Lower bounds from spin-reflection positivity for the pentadienyl radical in the Pariser–Parr–Pople model

The molecule is C₅H₇, with the SMILES [CH2]C=CC=C. Its five carbons, numbered in that order, have one π orbital each, and the four bonds are 1–2–3–4–5. The Hamiltonian is H = −t Σ hᵢⱼ + U Σ nᵢ↑nᵢ↓ + Σ Vᵢⱼ(nᵢ − 1)(nⱼ − 1), where hᵢⱼ = Σσ (c†ᵢσ cⱼσ + h.c.) hops along a bond. Here t = 2.4 eV and U = 11.26 eV. The geometry is idealized as flat, with bonds of 1.4 Å and 120° angles; 1–2–3–4 and 2–3–4–5 are trans. The last sum has each pair of atoms once. At r Å apart, Vᵢⱼ is Ohno's form U/√(1 + (Ur/14.4)²) rounded to 0.01 eV, which at the shortest distances gives 7.59 eV at 1.40 Å, 5.25 eV at 2.425 Å and 3.67 eV at 3.704 Å.

E(M) is the lowest energy of this finite lattice model with five π electrons and Sᶻ = M, that is, with total spin at least M. We certify these energies and the spin gap.

Bounds are rounded outwards (lower ones down, upper ones up), unless marked ≈. Differences and percentages come from the printed numbers.

Atoms 1, 3 and 5 form one sublattice, against two in the other, and we start from half the difference, M = 1/2. Exchange particles and holes for the down spins, with a sign on one sublattice. A state becomes a 10×10 matrix W, indexed by the occupations a of three up electrons and b of three down holes. H acts as L(W) = TW + WT + D∘W, where T is the spinless hopping, ∘ multiplies entries, and D(a, b) = ½Σᵢⱼ Vᵢⱼ(aᵢ − bᵢ)(aⱼ − bⱼ) with Vᵢᵢ = 11.26 eV. Moving one electron from atom 1 to 2 costs D = 11.26 − 7.59 = 3.67 eV. The matrix V has no eigenvalue below 2.49 eV, so the cross term −a·Vb is minus a Gram matrix.

Replacing a Hermitian W by |W| can't raise that term and changes no other, so some lowest state has W₀ ⪰ 0 (Lieb). If W ≻ 0 and L(W) ⪰ eW, then E(1/2) tr(W₀W) = tr(W₀L(W)) ≥ e tr(W₀W). This matrix form of Barta's bound needs only 10×10 factorizations for 100 amplitudes. The Hückel levels are ±4.157, ±2.400 and 0 eV. W = 1 has L(W) = 2T, so the lowest three give e ≈ 2×(−6.557) = −13.114 eV. The best determinant found gives −8.56448 eV and a converged Lanczos vector −9.14508 eV. Errors below are measured from the latter, as shares of the correlation energy between the two, 0.58060 eV.

The matrix exp(−βT) is a projected spin-density-wave state, and multiplying its entries by exp(−gD), a Jastrow factor, keeps it positive (β and g are in 1/eV). With tr W² = 1 and δ = 10⁻⁷ added to the diagonal, the largest e and the Rayleigh quotient bracket E(1/2) (a dash is below −100):

β | g = 0 | g = 0.02 | g = 0.05 | g = 0.07 | g = 0.1
0.3 | [−10.7, −8.49] | [−9.88, −8.37] | [−9.92, −8.1] | [−10.04, −7.8] | [−10.3, −7.5]
0.5 | [−74, −8.80] | [−28, −8.90] | [−10.9, −8.94] | [−9.54, −8.90] | [−9.64, −8.73]
0.7 | [–, −8.62] | [−54, −8.82] | [−17.8, −9.02] | [−10.8, −9.070] | [−9.51, −9.03]
1.5 | [–, −8.21] | [−84, −8.51] | [−32, −8.84] | [−22, −8.98] | [−15.8, −9.080]
3 | [–, −8.1] | [−98, −8.45] | [−39, −8.80] | [−28, −8.95] | [−18.9, −9.061]
10 | [–, −8.1] | [–, −8.45] | [−39, −8.79] | [−28, −8.95] | [−19.0, −9.061]

The best lower bound here, at β = 0.7 and g = 0.1, errs by 63%, and the best upper bound, at β = 1.5 and g = 0.1, by 11%. The latter state's own lower bound is worse than that of W = 1. Lanczos vectors grown from W = 1 needn't be positive, so δ is tuned for their lower bounds.

steps | least eigenvalue of W | δ | E(1/2) ≥ | error | E(1/2) ≤ | error
4 | −0.002 | 0.1 | −9.71 | 97% | −8.839 | 53%
8 | 0.006 | 0.01 | −9.28 | 23% | −9.1435 | 0.27%
12 | 0.007 | 3×10⁻⁴ | −9.1474 | 0.40% | −9.14507 | 0.0017%

After 28 Lanczos steps, W's eigenvalues begin 0.959, 0.200, 0.152, 0.089 and 0.084. With δ = 10⁻⁷ it proves −9.14509 ≤ E(1/2) ≤ −9.14508 eV, in 0.01 s. Other sectors go the same way.

M | size of W | free electrons | E(M) ≥ | E(M) ≤ | E(M) − E(M − 1)
1/2 | 10 | −13.114 | −9.1451 | −9.1450 | –
3/2 | 5 | −8.314 | −5.6226 | −5.6225 | [3.5224, 3.5226]
5/2 | 1 | 0.000 | 0.0000 | 0.0000 | [5.6225, 5.6226]

So the ground state is a doublet, and the lowest state of higher spin is 3.5224 to 3.5226 eV above it, against 4.800 eV for free electrons.